Ground-state bootstrap of a star of quartic oscillators

On the whole of ℝ⁴, with ħ = 1, H = ½(p_x² + p_y² + p_z² + p_w²) + V and
  V = (x² + y² + z² + w²) + 0.25(x⁴ + y⁴ + z⁴ + w⁴) + 0.25[(x − w)² + (x − y)² + (x − z)²].
Bound the ground energy E₀ on both sides.

Bounds, including derived ones, are rounded outwards (lower ones down, upper ones up). Widths, growth factors and percentages come from the printed numbers, and keep two significant digits.

Expanded, V = 0.25x⁴ + 0.25y⁴ + 0.25z⁴ + 0.25w⁴ + 1.75x² − 0.5xy − 0.5xz − 0.5xw + 1.25y² + 1.25z² + 1.25w². The ground state is invariant under (x, y, z, w) → (−x, −y, −z, −w), (z, w) → (w, z) and (y, z) → (z, y). The partial derivatives of V are
  V_x = x³ + 3.5x − 0.5y − 0.5z − 0.5w
  V_y = y³ − 0.5x + 2.5y
  V_z = z³ − 0.5x + 2.5z
  V_w = w³ − 0.5x + 2.5w
Stationarity, ⟨[H, O]⟩ = 0, gives
  O = xp_x: ⟨p_x²⟩ = ⟨x⁴⟩ + 3.5⟨x²⟩ − 0.5⟨xy⟩ − 0.5⟨xz⟩ − 0.5⟨xw⟩
  O = yp_y: ⟨p_y²⟩ = ⟨y⁴⟩ − 0.5⟨xy⟩ + 2.5⟨y²⟩
  O = xp_y − yp_x: −⟨x³y⟩ + ⟨xy³⟩ − 0.5⟨x²⟩ − ⟨xy⟩ + 0.5⟨y²⟩ + 0.5⟨yz⟩ + 0.5⟨yw⟩ = 0
  O = xp_z − zp_x: −⟨x³z⟩ + ⟨xz³⟩ − 0.5⟨x²⟩ − ⟨xz⟩ + 0.5⟨yz⟩ + 0.5⟨z²⟩ + 0.5⟨zw⟩ = 0
  O = xp_w − wp_x: −⟨x³w⟩ + ⟨xw³⟩ − 0.5⟨x²⟩ − ⟨xw⟩ + 0.5⟨yw⟩ + 0.5⟨zw⟩ + 0.5⟨w²⟩ = 0
So E₀ = ⟨ε⟩, with ε = 0.75x⁴ + 0.75y⁴ + 0.75z⁴ + 0.75w⁴ + 3.5x² − xy − xz − xw + 2.5y² + 2.5z² + 2.5w².

Every state has ⟨O†O⟩ ≥ 0, and the ground state also has ⟨O†[H, O]⟩ ≥ 0, as O cannot lower its energy. For O = ∂_x + W, with a polynomial W, these are ⟨P⟩ ≥ 0 and ⟨N⟩ ≥ 0, where
  P = xV_x + W² − W_x, N = ½V_xx − 2WV_x + 0.5|∇W|², and likewise in the other variables.

From below:
  O = ∂_x + 1.9x − 0.14y − 0.14z − 0.14w: P₁ = x⁴ + 7.11x² − 1.032xy − 1.032xz − 1.032xw + 0.0196y² + 0.0392yz + 0.0392yw + 0.0196z² + 0.0392zw + 0.0196w² − 1.9
  O = ∂_y − 0.14x + 1.7y − 0.01z − 0.01w: P₂ = y⁴ + 0.0196x² − 0.976xy + 0.0028xz + 0.0028xw + 5.39y² − 0.034yz − 0.034yw + 0.0001z² + 0.0002zw + 0.0001w² − 1.7
  O = ∂_z − 0.14x − 0.01y + 1.7z − 0.01w: P₃ = z⁴ + 0.0196x² + 0.0028xy − 0.976xz + 0.0028xw + 0.0001y² − 0.034yz + 0.0002yw + 5.39z² − 0.034zw + 0.0001w² − 1.7
  O = ∂_w − 0.14x − 0.01y − 0.01z + 1.7w: P₄ = w⁴ + 0.0196x² + 0.0028xy + 0.0028xz − 0.976xw + 0.0001y² + 0.0002yz − 0.034yw + 0.0001z² − 0.034zw + 5.39w² − 1.7
  ε − 0.5P₁ − 0.5P₂ − 0.5P₃ − 0.5P₄ = 0.25x⁴ + 0.25y⁴ + 0.25z⁴ + 0.25w⁴ − 0.0844x² + 0.0012xy + 0.0012xz + 0.0012xw − 0.2049y² + 0.0143yz + 0.0143yw − 0.2049z² + 0.0143zw − 0.2049w² + 3.5
This is 3.354 plus a sum of squares, whose exact Gram matrix has size 11.
Hence E₀ ≥ 3.354.

From above:
  O = ∂_x + 2.1x + 0.01y + 0.01z + 0.01w: N₅ = −4.2x⁴ − 0.02x³y − 0.02x³z − 0.02x³w − 13.2x² + 2.03xy + 2.03xz + 2.03xw + 0.01y² + 0.02yz + 0.02yw + 0.01z² + 0.02zw + 0.01w² + 3.95515
  O = ∂_y + 0.01x + 1.9y + 0.02z + 0.02w: N₆ = −0.02xy³ − 3.8y⁴ − 0.04y³z − 0.04y³w + 0.01x² + 1.85xy + 0.02xz + 0.02xw − 8y² − 0.1yz − 0.1yw + 3.05545
  O = ∂_z + 0.01x + 0.02y + 1.9z + 0.02w: N₇ = −0.02xz³ − 0.04yz³ − 3.8z⁴ − 0.04z³w + 0.01x² + 0.02xy + 1.85xz + 0.02xw − 0.1yz − 8z² − 0.1zw + 3.05545
  O = ∂_w + 0.01x + 0.02y + 0.02z + 1.9w: N₈ = −0.02xw³ − 0.04yw³ − 0.04zw³ − 3.8w⁴ + 0.01x² + 0.02xy + 0.02xz + 1.85xw − 0.1yw − 0.1zw − 8w² + 3.05545
  −ε − 0.25N₅ − 0.29N₆ − 0.29N₇ − 0.29N₈ = 0.3x⁴ + 0.005x³y + 0.005x³z + 0.005x³w + 0.0058xy³ + 0.0058xz³ + 0.0058xw³ + 0.352y⁴ + 0.0116y³z + 0.0116y³w + 0.0116yz³ + 0.0116yw³ + 0.352z⁴ + 0.0116z³w + 0.0116zw³ + 0.352w⁴ − 0.2087x² − 0.0556xy − 0.0556xz − 0.0556xw − 0.1825y² + 0.053yz + 0.053yw − 0.1825z² + 0.053zw − 0.1825w² − 3.647029
This is −3.8 plus a sum of squares, whose exact Gram matrix has size 11.
Hence E₀ ≤ 3.8.

Give weight 1 to x, y, z and w and weight 2 to each momentum. Both conditions, for all O up to a total weight, and stationarity, for products of two such O, form a semidefinite program in the moments. Its least and greatest ⟨H⟩ bound E₀, and its duals are checked exactly. The width between the bounds is relative to the zero-point energy, E₀ − min V ≈ 3.53.

constraints | free moments | lower | upper | width | seconds
⟨V⟩ with position moments only | 15 | 0 | none | — | 0.04
weight 2, without ⟨O†[H, O]⟩ ≥ 0 | 14 | 3.37 | none | — | 0.07
weight 2 (19 operators) | 14 | 3.37 | 3.74 | 0.10 | 0.1
weight 3 (55 operators) | 42 | 3.53190 | 3.5375 | 0.0016 | 0.7
weight 4 (140 operators) | 101 | 3.53212292 | 3.532140 | 4.8×10⁻⁶ | 5

Trial states give E₀ ≤ 3.546 (Hartree product) and E₀ ≤ 3.53212325 (15 oscillator states a variable). The bootstrap's upper bound passes the first at weight 3.

With constraints left out at weight 3, each bound's distance from the opposite end of the best interval, [3.53212292, 3.53212325], grows by the factor in brackets:

restriction | lower | upper
no O above weight 2 mixes variables | 3.53182 (×1.4) | 3.5378 (×1.1)
no O above weight 2 mixes three variables | 3.53190 (×1.0) | 3.5375 (×1.0)
⟨O†[H, O]⟩ ≥ 0 only to weight 2, stationarity kept | 3.37 (×730) | 3.74 (×39)
⟨O†O⟩ only to weight 2 | 3.37 (×730) | 3.74 (×39)
no O of weight 3 acts on y, z or w | 3.41 (×550) | 3.70 (×31)

The same constraints bound other means. The further columns are uncertified.

mean of | certified at weight 3 | a loose optimum at weight 2, without ⟨O†[H, O]⟩ ≥ 0 | Hartree product state
x² | [0.24756, 0.24837] | 0.26 | 0.24
y² | [0.2760, 0.2776] | 0.30 | 0.28
xy | [0.01763, 0.01813] | 0.022 | 0 within 10⁻⁴
zw | [0.00168, 0.00238] | 0.0029 | 0 within 10⁻⁴
x⁴ | [0.1797, 0.1840] | 0.070 | 0.17
p_x² | [1.0220, 1.0239] | 0.96 | 1.03

The covariance of x and y is in [0.01763, 0.01813], so they are correlated. O = x + 0.94y + 0.94z + 0.94w − 0.03x³ has zero mean, ⟨O[H, O]⟩ ≤ 1.8039 and ⟨O²⟩ ≥ 1.0764, so E₁ − E₀ ≤ 1.676 (diagonalization gives 1.665). A Gaussian with variances 0.24, 0.27, 0.27 and 0.27 gives E₀ ≤ 3.5495, above the best upper bound by 0.49% of the zero-point energy.